A dilute three-dimensional Bose gas with one repulsive step

Spinless bosons fill space, with ħ = mass = 1 and a pair potential v(r) that is 16 up to r = 1 and 0 beyond. We bound the ground-state energy per particle, e, in the thermodynamic limit, at the densities n = 0.0001, n = 0.000005, n = 2×10⁻¹⁰ and n = 5×10⁻¹⁴.

Bounds on e are rounded outwards (lower ones down, upper ones up), and the gaps between them come from the printed numbers. Each k² is rounded down.

Solve ∇²f = vf outwards, with sinh(κr)/r and cosh(κr)/r, κ = √v: κ = 4 gives f′/f = 3.003 at r = 1. Matching 1 − a/r gives the scattering length a = 3.003/4.003 = 0.7502. Energies marked * are in units of the dilute limit, 2πna. The mean field would give e* ≤ 7.110.

Dyson's lemma. If −∇²f + vf = k²f has f > 0 and f′ ≥ 0 up to R, then integrating along rays in the other particles' Voronoi cells gives H ≥ k²X/2, where X counts the particles with a neighbour within R. The others form a packing, so their share is at most √2/(nR³) (Hales), and e ≥ k²(1 − share)/2.

From above, take such an f with f′(b) just above 0, scaled to 1 from b on. Its product over pairs has e = (n/2)∫g(v − ½∇²ln f) (Jackson–Feenberg). The bracket is nonnegative, and as f ≤ 1 the pair distribution obeys g ≤ f²/(1 − h)², with h = n∫(1 − f²). So e ≤ e₂/(1 − h)², where e₂ = (n/2)∫(f′² + vf²).

Quantity | n = 0.0001 | n = 0.000005 | n = 2×10⁻¹⁰ | n = 5×10⁻¹⁴
na³ | 0.0000422 | 2.11×10⁻⁶ | 8.44×10⁻¹¹ | 2.11×10⁻¹⁴
R | 30 | 85 | 2600 | 41000
k² | 0.0000872 | 0.00000372 | 1.28×10⁻¹⁰ | 3.26×10⁻¹⁴
packed share | 0.524 | 0.461 | 0.402 | 0.4104
e* ≥ | 0.0440 | 0.0425 | 0.0405 | 0.0407
b | 10 | 30 | 800 | 15000
h | 0.0196 | 0.00860 | 0.000242 | 0.0000212
e₂* | 1.0975 | 1.0308 | 1.00113 | 1.0001
e* ≤ | 1.1419 | 1.0488 | 1.0017 | 1.0002

Cells (Lieb–Yngvason). In Neumann cells of side ℓ, keep a share η of the kinetic energy, with gap Δ = ηπ²/(2ℓ²), and turn the rest into UX, with U = (1 − η)k²/2. In the constant state |0⟩ of p particles, let q be the chance that a pair is within R, and q₀ ≤ 1 its value without walls. Then ⟨X⟩ ≥ x = p(q/q₀)(1 − (1 − q₀)^(p−1)), and counting pairs gives ⟨X²⟩/⟨X⟩ ≤ w = min(p, p(p − 1)q[2 + (p − 2)(4q₀ + (p − 3)q)]/x). Since X ≥ X|0⟩⟨0|X/⟨X⟩, the cell's energy Eₚ is at least the smaller root of E² − (Δ + Uw)E + ΔUx, and E₁ = 0. If Eₚ ≥ μp − c up to a p at which Eₚ ≥ μp, superadditivity extends that to all p, and e ≥ μ − c/(nℓ³). The tables show a few p, and their x, w and Eₚ* use unrounded inputs.

n = 0.0001: ℓ = 28, R = 12, k² = 0.00146 and η = 0.39 give Δ* = 5.21, U* = 0.945 and q = 0.1929. Take μ* = 0.2673.
p | 2 | 4 | 6
x | 0.3857 | 1.635 | 3.035
w | 2.000 | 4.000 | 6.000
Eₚ* | 0.2783 | 1.008 | 1.612
Eₚ* − μ*p | −0.2563 | −0.0612 | 0.0082
The worst of all p ≤ 6 is p = 1, so e* ≥ 0.2673 − 0.2673/2.1952, which certifies 0.145.

n = 0.000005: ℓ = 84, R = 28, k² = 0.000107 and η = 0.38 give Δ* = 11.3, U* = 1.41 and q = 0.1033. Take μ* = 0.3832.
p | 2 | 3 | 7 | 10
x | 0.2066 | 0.5718 | 2.966 | 5.199
w | 2.000 | 2.841 | 7.000 | 10.00
Eₚ* | 0.2367 | 0.6193 | 2.532 | 3.835
Eₚ* − μ*p | −0.5297 | −0.5303 | −0.1504 | 0.003
The worst of all p ≤ 10 is p = 3, so e* ≥ 0.3832 − 0.5303/2.96352, which certifies 0.204.

n = 2×10⁻¹⁰: ℓ = 3500, R = 560, k² = 1.28×10⁻⁸ and η = 0.18 give Δ* = 76.9, U* = 5.57 and q = 0.01423. Take μ* = 0.9611.
p | 2 | 4 | 9 | 17 | 24
x | 0.02847 | 0.1679 | 0.9654 | 3.411 | 6.538
w | 2.000 | 2.203 | 3.268 | 6.831 | 12.12
Eₚ* | 0.1387 | 0.8135 | 4.565 | 14.55 | 23.08
Eₚ* − μ*p | −1.7835 | −3.0309 | −4.0849 | −1.7887 | 0.0136
The worst of all p ≤ 24 is p = 9, so e* ≥ 0.9611 − 4.0849/8.575, which certifies 0.484.

n = 5×10⁻¹⁴: ℓ = 80000, R = 7200, k² = 6.03×10⁻¹² and η = 0.09 give Δ* = 294, U* = 11.6 and q = 0.002754. Take μ* = 1.366.
p | 2 | 12 | 25 | 54 | 82
x | 0.005508 | 0.3580 | 1.596 | 7.287 | 16.23
w | 2.000 | 2.406 | 3.805 | 10.75 | 22.97
Eₚ* | 0.05943 | 3.852 | 17.00 | 71.83 | 128.3
Eₚ* − μ*p | −2.67257 | −12.54 | −17.15 | −1.934 | 16.288
The worst of all p ≤ 82 is p = 25, so e* ≥ 1.366 − 17.15/25.6, which certifies 0.696.

Result | n = 0.0001 | n = 0.000005 | n = 2×10⁻¹⁰ | n = 5×10⁻¹⁴
e* ≥, cells reoptimized for Temple's Ux(Δ − Uw)/(Δ − Ux) | 0.118 | 0.177 | 0.463 | 0.689
best gap/upper bound | 87% | 81% | 52% | 30%